Closing an energy window from both sides: 5 electrons in 6 orbitals of the radical cation of methylgermane with its C–Ge bond stretched to 3.05 Å

CH₆Ge⁺, the radical cation of methylgermane (SMILES C[GeH3]), with its C–Ge bond stretched from 2.01 to 3.05 Å. Bond lengths in Å: C–H3, C–H4 1.09. We keep 5 electrons in 6 localized ROHF/def2-SVP orbitals of the doublet, and freeze the other 38. Filled in the mean field: 1 = σ(C–H4), 2 = σ(C–H3). Half filled: 3 = σ(C–Ge). Empty: 4 = σ*(C–Ge), 5 = σ*(C–H4), 6 = σ*(C–H3).

H = Σ h_pq E_pq + ½ Σ (pq|rs)(E_pq E_rs − δ_qr E_ps), where E_pq = a_p†a_q + b_p†b_q, and a and b annihilate up and down electrons. Our bounds are for this finite model, defined by these rounded integrals, with h_pq = h_qp, (pq|rs) = (qp|rs) = (rs|pq) and all others zero. Repulsion integrals under 12 were replaced by their mean field. All energies are in millihartree.
h11 = −2784, h22 = −2778, h33 = −2182, h44 = −1305, h55 = −1890, h66 = −1884, h12 = −146, h13 = −1, h14 = −27, h15 = −240, h16 = −59, h23 = −8, h25 = −58, h26 = −243, h34 = −401, h35 = 27, h36 = 23, h45 = 10, h46 = 5, h56 = 6
(11|11) = 701, (11|22) = 410, (11|33) = 407, (11|44) = 233, (11|55) = 632, (11|66) = 411, (22|22) = 703, (22|33) = 403, (22|44) = 227, (22|55) = 412, (22|66) = 633, (33|33) = 448, (33|44) = 290, (33|55) = 393, (33|66) = 390, (44|44) = 336, (44|55) = 226, (44|66) = 223, (55|55) = 629, (55|66) = 410, (66|66) = 629
(12|12) = 16, (13|13) = 32, (15|15) = 148, (16|16) = 20, (23|23) = 30, (25|25) = 20, (26|26) = 149, (34|34) = 72, (35|35) = 22, (36|36) = 21, (56|56) = 19
(11|12) = 17, (11|13) = −22, (11|14) = 12, (11|25) = 29, (11|26) = 93, (11|34) = 106, (11|35) = 21, (11|36) = −24, (11|46) = −15, (22|12) = 17, (22|15) = 92, (22|16) = 30, (22|23) = −15, (22|34) = 110, (22|35) = −26, (22|36) = 21, (22|45) = −14, (33|13) = 23, (33|14) = 16, (33|15) = 77, (33|23) = 23, (33|26) = 79, (33|34) = 84, (33|56) = −12, (44|13) = 17, (44|15) = 34, (44|23) = 13, (44|26) = 36, (44|34) = −22, (55|13) = −26, (55|15) = −14, (55|25) = 22, (55|26) = 94, (55|34) = 103, (55|35) = 16, (55|36) = −19, (55|46) = −12, (66|15) = 93, (66|16) = 22, (66|23) = −19, (66|26) = −15, (66|34) = 106, (66|35) = −22, (66|36) = 15
(12|16) = 15, (12|25) = 14, (12|56) = 13, (13|14) = 14, (13|15) = 19, (13|23) = 13, (13|35) = 13, (15|26) = 39, (15|34) = 36, (15|35) = −22, (16|25) = 13, (16|56) = 16, (23|24) = 15, (23|26) = 18, (23|36) = 14, (25|56) = 16, (26|34) = 34, (26|36) = −18

We want a narrow window on the energy E of the lowest doublet. Is the lower bound or the trial state more at fault? The variational 2-RDM (two-electron reduced density matrix) lower bound, or bootstrap, is a semidefinite program. Its unknowns are the one- and two-body moments (expectation values), and it minimizes ⟨H⟩ under conditions that the true state meets. The moments that it finds, the minimizer, need not be those of any state. They can be taken real, and averaged over spin rotations. For an open shell, averaging over rotations makes the program smaller but the bound weaker. We start with the sum rules ⟨N⟩ = 5, ⟨E_pq N⟩ = 5⟨E_pq⟩ and ⟨S²⟩ = ¾, and with ⟨O†O⟩ ≥ 0 for every O that removes two electrons (the P condition), adds two (Q) or moves one (G). At each step we try further conditions, going on to larger ones, up to a limit, if none gains much. We shortlist them by their results, and from that list keep the cheapest that gains at least half as much as the best. We then try some larger trial states, and take the smallest that would gain more than that condition did. As if full CI were out of reach, we allow at most 178 coefficients.

For orbital 1, say, α1 = a1†a1, β1 = b1†b1, α1′ = 1 − α1, n1 = E11, m1 = 2 − n1, q1 = n1 − 1, S1 is its spin, and s1 and d1 project on single and double occupation. A configuration lists the number of electrons in each orbital. The upper bound comes from a cheap configuration-interaction (CI) trial state, here CI in the configurations 221000, 201002, 021020 and 111011, at −8763.571. Its main configurations, with their weights rounded down, are 221000 98.4%, 201002 0.72%, 021020 0.71%, 111011 0.10%. We start from the minimizer's likeliest configuration, and add others, now and later, in order of their gains in perturbation theory. Numbers are computed in floating point unless they are called proved. Proved bounds are rounded outwards. Unproved energies and gains can be off by 1 in their last digit, as we round them so that they add up. Working uses the printed numbers, an expectation value given without working uses the unrounded moments, and a 0 may be a small number rounded.

Step 1. P, Q and G give −8774.754, which leaves a gap of 11.183. We show a few of the moments, rounded, in units of 10⁻⁴. We mostly pick ones that differ a lot from the trial state's, or that a test below depends on.
moment | meaning | trial state | minimizer
d4 | σ*(C–Ge) doubly occupied | 0 | 2
m1 | holes in σ(C–H4) | 153 | 234
n4 | electrons in σ*(C–Ge) | 0 | 57
m2n6 | holes in σ(C–H3) times electrons in σ*(C–H3) | 301 | 418
q3n4 | excess electrons in σ(C–Ge) times electrons in σ*(C–Ge) | 0 | −44
E32E63 | electrons from σ(C–H3) to σ(C–Ge) and from σ(C–Ge) to σ*(C–H3) | 0 | −737
E51E43 | electrons from σ(C–H4) to σ*(C–H4) and from σ(C–Ge) to σ*(C–Ge) | 0 | −624
Against the trial state, the minimizer changes the terms of H that move no electrons by +13.53. Among the others, it saves most on moving two electrons from σ(C–H4) and σ(C–Ge) to σ*(C–Ge) and σ*(C–H4) (−4.49), then two electrons from σ(C–H3) and σ(C–Ge) to σ*(C–Ge) and σ*(C–H3) (−3.96), then an electron from σ(C–H3) to σ*(C–H3) (−2.22).

Erdahl's T1 condition is ⟨O†O + OO†⟩ ≥ 0 for any sum O of products of three annihilators. The three-body terms cancel. T2 is like T1, but for products of a creator followed by two annihilators. The negative eigenvalues of the whole T1 matrix, over spin orbitals, add up to −545 in those units, with most weight on products of the orbitals 236 (13%), 135 (12%), 156 (7%) and 256 (7%). Those of T2 add up to −2459, led by 3†26 (5%), 3†15 (4%), 6†36 (4%) and 6†26 (4%).

To find the numbered tests, we scan thousands of simple inequalities at the minimizer, and pick a few that it breaks, favouring short ones with a large estimated gain.

(1) This tests the amplitude for moving an electron from σ(C–H3) to σ*(C–H3) with the T1 operators u = a2b3a6, v = a2b2a3 and w = a3a6b6, writing (u,v) for ⟨u†v + vu†⟩.
(u,u) = ⟨α2β3α6 + α2′β3′α6′⟩ = ⟨α2′ − α2′β3 − α2′α6 + β3α6⟩ = 118 − 56 − 108 + 52 = 6
(v,v) = ⟨α2β2α3 + α2′β2′α3′⟩ = ⟨α3 + α2′β2′ − α2′α3 − β2′α3⟩ = 4989 + 104 − 52 − 56 = 4985
(w,w) = ⟨α3α6β6 + α3′α6′β6′⟩ = ⟨1 − α3 − α6 − β6 + α3α6 + α3β6 + α6β6⟩ = 10000 − 4989 − 109 − 109 + 47 + 52 + 100 = 4992
(u,v) = ⟨a6†b3†b2a3⟩ = −246
(u,w) = ⟨−a3†b6†b3a2⟩ = 246
(v,w) = ⟨a6†b6†b2a2⟩ = −913
For O = 20u + v − w, (O,O) = 400(6) + 4985 + 4992 + 40(−246) − 40(246) − 2(−913) = −5477, which is impossible. The trial state gives 12127.

(2) X = q3 + n4, the electrons in σ(C–Ge) and σ*(C–Ge) less 1, takes integer values, so X² ≥ X.
⟨X⟩ = ⟨q3 + n4⟩ = −21 + 57 = 36
⟨X²⟩ = ⟨1 + n4 − s3 + 2 d4 + 2 q3n4⟩ = 10000 + 57 − 9958 + 2(2) + 2(−44) = 15
⟨½X(X − 1)⟩ = ½(15) − ½(36) = −10.5, which is impossible. The trial state gives 0.

Braces limit O to some orbitals. Three sets in braces give the orbitals for each of O's three factors. Doublet or quartet limits O to that spin. We can ask that a few orbitals have a positive reduced density matrix, with only the electron numbers and spins that the other orbitals can complete. Its higher moments are new unknowns, shared with any other condition on those orbitals.
A condition's cost is its number of Lagrange multipliers: one for an equation or inequality, and r(r + 1)/2 for each spin block with r rows, which makes 2034 for P, Q and G. Its least eigenvalue is that of its matrix at the current minimizer, in the moments' units, with a row for each distinct product of operators. Its gain is the rise in the bound when we add it and solve again. A density matrix has a row for each allowed state. Higher moments are chosen to make the least eigenvalue as large as possible, even where kept conditions share them.
To search for good orbitals for a type of condition, we estimate the gains of many choices, solve with up to three of the most promising, and list the best. Other candidates may just take the orbitals of a numbered test. In all we solve with 13 conditions, and list 7.
condition | cost | least eigenvalue | gain
(2) alone | 1 | – | 0.039
(2) for every choice of orbitals | 15 | – | 0.039
T1 on {2,3,6} | 37 | −29 | 0.226
quartet T1 on {1,2,4,5,6} | 55 | −6.9 | 0.082
density matrix of {2,3,6} | 104 | −3.4 | 0.815
quartet T2 on {1,2,3,6} | 300 | −18 | 0.420
T1 on {5,6}{1,2,3,6}{1,2,5,6} | 510 | −27 | 1.218
We keep the density matrix of {2,3,6}, and the gap falls to 10.368.

We can also lower the upper bound. The trial state has 8 coefficients, one for each spin-adapted configuration, and we try some with more.
trial state | coefficients | fall in energy
the same CI with 120110, 210101, 211001, 121010, 120020, 022010, 202001 and 210002 added | 20 | 5.127
CI with at most one singly occupied orbital | 60 | 0.189
multireference CISD (up to two electrons moved from 221000, 201002 or 021020) | 168 | 6.816
CISDT (up to three electrons moved from 221000) | 172 | 6.457
We move to the same CI with 120110, 210101, 211001, 121010, 120020, 022010, 202001 and 210002 added, at −8768.698, and the gap falls to 5.241.

Step 2.
moment | meaning | trial state | minimizer
m1 | holes in σ(C–H4) | 176 | 239
m1n5 | holes in σ(C–H4) times electrons in σ*(C–H4) | 318 | 416
m2n5 | holes in σ(C–H3) times electrons in σ*(C–H4) | 10 | 79
E51² | a pair from σ(C–H4) to σ*(C–H4) | −1655 | −1801
E31E53 | electrons from σ(C–H4) to σ(C–Ge) and from σ(C–Ge) to σ*(C–H4) | −315 | −663

The negative eigenvalues of T1 add up to −507, led by 135 (13%), 125 (10%), 156 (8%) and 256 (7%). Those of T2 add up to −2145, led by 3†15 (5%), 5†15 (5%), 5†35 (5%) and 1†13 (4%).

(3) This tests the amplitude for moving an electron from σ(C–H4) to σ*(C–H4) with the T1 operators u = a1b3a5, v = a3b3a4 and w = a1b1a3.
(u,u) = ⟨α1β3α5 + α1′β3′α5′⟩ = ⟨α1′ − α1′β3 − α1′α5 + β3α5⟩ = 120 − 60 − 108 + 54 = 6
(v,v) = ⟨α3β3α4 + α3′β3′α4′⟩ = ⟨1 − α3 − β3 − α4 + α3β3 + α3α4 + β3α4⟩ = 10000 − 4993 − 4993 − 25 + 13 + 2 + 6 = 10
(w,w) = ⟨α1β1α3 + α1′β1′α3′⟩ = ⟨α3 + α1′β1′ − α1′α3 − β1′α3⟩ = 4993 + 102 − 53 − 60 = 4982
(u,v) = ⟨a3†a4†a5a1⟩ = 0
(u,w) = ⟨a5†b3†b1a3⟩ = −223
(v,w) = ⟨−a4†b3†b1a1⟩ = 137
For O = 18u − 9v + w, (O,O) = 324(6) + 81(10) + 4982 − 324(0) + 36(−223) − 18(137) = −2758, which is impossible. The trial state gives 3982. Mixing in 2758/6740 ≈ 41% of the trial state would repair it, so alone it can close at most that much of the gap.

We solve with 12 conditions, and list 7.
condition | cost | least eigenvalue | gain
(3) alone | 1 | – | 0.081
T1 on {1,3,4,5} | 220 | −34 | 0.445
quartet T2 on {1,2,3,5} | 300 | −15 | 0.309
T1 on {1,5}{2,3,5}{1,2,3,6} | 480 | −41 | 0.994
T1 on {5,6}{1,2,3,6}{1,2,5,6} | 510 | −26 | 0.918
density matrix of {1,2,3,5} | 846 | −1.2 | 1.376
T2 on {1,2,3,5,6}†{1,5}{1,3,5} | 940 | −41 | 0.642
We keep T1 on {1,5}{2,3,5}{1,2,3,6}, and the gap falls to 4.247.

trial state | coefficients | fall in energy
the same CI with 001022, 202100, 022100 and 111002 added | 25 | 0.741
the same CI with 001022, 202100, 022100, 111002, 111020, 201020, 021002 and 220100 added | 30 | 1.335
CI with a fixed number of electrons in each group of orbitals (2 in {1,5}, 2 in {2,6}, 1 in {3,4}) | 34 | −0.816
CISD (up to two electrons moved from 221000) | 87 | 1.279
We move to the same CI with 001022, 202100, 022100, 111002, 111020, 201020, 021002 and 220100 added, at −8770.033, and the gap falls to 2.912.

Step 3.
moment | meaning | trial state | minimizer
m1 | holes in σ(C–H4) | 189 | 232
n4 | electrons in σ*(C–Ge) | 32 | 56
m1m2 | holes in σ(C–H4) times holes in σ(C–H3) | 15 | 66
E21 | an electron from σ(C–H4) to σ(C–H3) | 26 | 63
E51E43 | electrons from σ(C–H4) to σ*(C–H4) and from σ(C–Ge) to σ*(C–Ge) | −498 | −623
Against the trial state, the minimizer changes the terms of H that move no electrons by +5.10. Among the others, it saves most on moving an electron from σ(C–H4) to σ(C–H3) (−1.00), then two electrons from σ(C–H4) and σ(C–Ge) to σ*(C–Ge) and σ*(C–H4) (−0.90), then two electrons from σ(C–H3) and σ(C–Ge) to σ*(C–Ge) and σ*(C–H3) (−0.79).

The negative eigenvalues of T1 add up to −250, led by 334 (9%), 236 (8%), 115 (8%) and 226 (6%). Those of T2 add up to −1196, led by 3†15 (5%), 1†15 (5%), 5†15 (4%) and 1†13 (3%).

Three-positivity is ⟨O†O⟩ ≥ 0 for every O with terms of degree one and three, with the three-body moments as new unknowns.
We solve with 11 conditions, and list 5.
condition | cost | least eigenvalue | gain
quartet T1 | 210 | −3.5 | 0.026
quartet T2 on {1,2,3,5} | 300 | −8.4 | 0.137
density matrix of {1,2,3,5} | 846 | −0.33 | 0.747
three-positivity on {1,3,5} | 1094 | −9.1 | 0.176
T2 on {1,2,4,5}†{1,3}{3,4,5} | 1200 | −20 | 0.295
We keep the density matrix of {1,2,3,5}, and the gap falls to 2.165.

trial state | coefficients | fall in energy
the same CI with 100112 and 010121 added | 34 | 0.104
the same CI with 100112, 010121, 112100 and 011021 added | 38 | 0.146
the same CI with 100112, 010121, 112100, 011021, 021011, 201011, 101012 and 210110 added | 46 | 0.202
multireference CISD (up to two electrons moved from 221000 or 201002) | 130 | 0.265
The condition gained more, so the trial state stays.

Step 4. The unit is now 10⁻⁵.
moment | meaning | trial state | minimizer
m1 | holes in σ(C–H4) | 1890 | 2195
m1m2 | holes in σ(C–H4) times holes in σ(C–H3) | 147 | 567
m2n6 | holes in σ(C–H3) times electrons in σ*(C–H3) | 3361 | 3736
E51E43 | electrons from σ(C–H4) to σ*(C–H4) and from σ(C–Ge) to σ*(C–Ge) | −4980 | −6171
E63E64 | electrons from σ(C–Ge) to σ*(C–H3) and from σ*(C–Ge) to σ*(C–H3) | 126 | 294

The negative eigenvalues of T1 add up to −1801, led by 236 (9%), 226 (8%), 133 (7%) and 125 (7%). Those of T2 add up to −8119, led by 2†26 (4%), 6†26 (4%), 1†26 (4%) and 4†26 (3%).

(4) This tests the amplitude for moving two electrons from σ(C–Ge) and σ*(C–Ge) to σ*(C–H3) with the T1 operators u = a2a6b6, v = a2a3b4 and w = a2b3a4.
(u,u) = ⟨α2α6β6 + α2′α6′β6′⟩ = ⟨α2′ − α2′α6 − α2′β6 + α6β6⟩ = 1083 − 967 − 901 + 842 = 57
(v,v) = ⟨α2α3β4 + α2′α3′β4′⟩ = ⟨α2′ − α2′α3 − α2′β4 + α3β4⟩ = 1083 − 544 − 89 + 72 = 522
(w,w) = ⟨α2β3α4 + α2′β3′α4′⟩ = ⟨α2′ − α2′β3 − α2′α4 + β3α4⟩ = 1083 − 510 − 97 + 72 = 548
(u,v) = ⟨a6†b6†b4a3⟩ = 147
(u,w) = ⟨−a6†b6†b3a4⟩ = −147
(v,w) = ⟨−a3†b4†b3a4⟩ = −23
For O = 4u − v + w, (O,O) = 16(57) + 522 + 548 − 8(147) + 8(−147) − 2(−23) = −324, which is impossible. The trial state gives 725.

We solve with 11 conditions, and list 7.
condition | cost | least eigenvalue | gain
T1 on {2}{3,6}{4,6} | 34 | −35 | 0.019
quartet T1 | 210 | −29 | 0.022
T1 on {2,3,4,6} | 220 | −69 | 0.163
density matrix of {1,2,5,6} | 846 | −2.0 | 0.706
T2 on {1,2,4,5}†{1,3}{3,4,5} | 1200 | −92 | 0.062
quartet T2 on {1,2,3,5,6} | 1275 | −77 | 0.289
T1 on {1,3,6}{2,4,5}{2,3,4,5,6} | 1497 | −105 | 0.439
We keep the density matrix of {1,2,5,6}, and the gap falls to 1.459.

trial state | coefficients | fall in energy
the same CI with 100112, 010121, 112100 and 011021 added | 38 | 0.146
the same CI with 100112, 010121, 112100, 011021, 021011, 201011, 101012 and 210110 added | 46 | 0.202
multireference CISD (up to two electrons moved from 221000 or 201002) | 130 | 0.265
multireference CISD (up to two electrons moved from 221000, 201002 or 021020) | 168 | 0.354
The condition gained more, so the trial state stays.

Step 5. The unit is now 10⁻⁴.
moment | meaning | trial state | minimizer
m1 | holes in σ(C–H4) | 189 | 212
m2 | holes in σ(C–H3) | 191 | 210
S1·S2 | spin correlation of σ(C–H4) and σ(C–H3) | −7 | −14
E21 | an electron from σ(C–H4) to σ(C–H3) | 26 | 50
E61E52 | electrons from σ(C–H4) to σ*(C–H3) and from σ(C–H3) to σ*(C–H4) | −63 | −207
Against the trial state, the minimizer changes the terms of H that move no electrons by +3.13. Among the others, it saves most on moving an electron from σ(C–H4) to σ(C–H3) (−0.65), then two electrons from σ(C–H4) and σ(C–H3) to σ*(C–H4) and σ*(C–H3) (−0.58), then two electrons from σ(C–H4) and σ(C–Ge) to σ*(C–Ge) and σ*(C–H4) (−0.55).

The negative eigenvalues of T1 add up to −107, led by 236 (11%), 266 (8%), 226 (8%) and 126 (8%). Those of T2 add up to −472, led by 2†26 (5%), 3†26 (4%), 6†26 (4%) and 2†23 (4%).

We solve with 9 conditions, and list 5.
condition | cost | least eigenvalue | gain
quartet T1 | 210 | −1.8 | 0.005
density matrix of {1,2,3,4} | 846 | −0.29 | 0.347
three-positivity on {2,3,4} | 1094 | −1.4 | 0.023
T1 on {1,3,6}{2,4,5}{2,3,4,5,6} | 1497 | −7.9 | 0.249
T2 on {2,3,4,6}†{2,4,6}{2,3,4,6} | 2130 | −6.9 | 0.110
We keep the density matrix of {1,2,3,4}, and the gap falls to 1.112.

trial state | coefficients | fall in energy
the same CI with 100112 and 010121 added | 34 | 0.104
the same CI with 100112, 010121, 112100 and 011021 added | 38 | 0.146
the same CI with 100112, 010121, 112100, 011021, 021011, 201011, 101012 and 210110 added | 46 | 0.202
multireference CISD (up to two electrons moved from 221000, 201002 or 021020) | 168 | 0.354
We move to multireference CISD (up to two electrons moved from 221000, 201002 or 021020), at −8770.387, and the gap falls to 0.758.

We stop here, at our limit of five steps.

T2′ extends T2 by letting each of its two squares add its own single annihilators, on any of the same orbitals, to O.
These five additions cost 3122. Leaving out each addition in turn would lose 0.693, 0.002, 0.647, 0.606 and 0.347. For comparison, with the last trial state, P, Q and G would leave 1.278 with all of T1 at a cost of 2695, or 0.101 with all of T2′ at a cost of 30201.

For the member of the multiplet with Sz = S, which S₊ annihilates, instead of the average over rotations, P, Q and G alone would cost 5772 and leave an energy gap of 2.106.

For the conditions that we kept, the Lagrange multipliers write H as a constant plus terms with nonnegative expectation values (a sum-of-squares certificate, too long to print). Rounding them and the trial state, checking in exact arithmetic and rounding the result outwards proves −8771.146 ≤ E ≤ −8770.386.
Evaluating the certificate in the trial state shows where the remaining gap is, rounded so as to add up: 0.079 in P, 0.016 in Q, 0.296 in G, 0.181 in the density matrix of {2,3,6}, 0.007 in T1 on {1,5}{2,3,5}{1,2,3,6}, 0.029 in the density matrix of {1,2,3,5}, 0.096 in the density matrix of {1,2,5,6} and 0.054 in the density matrix of {1,2,3,4}. Full CI, which is affordable here, gives −8770.395, so 0.008 of the gap is the trial state's own error.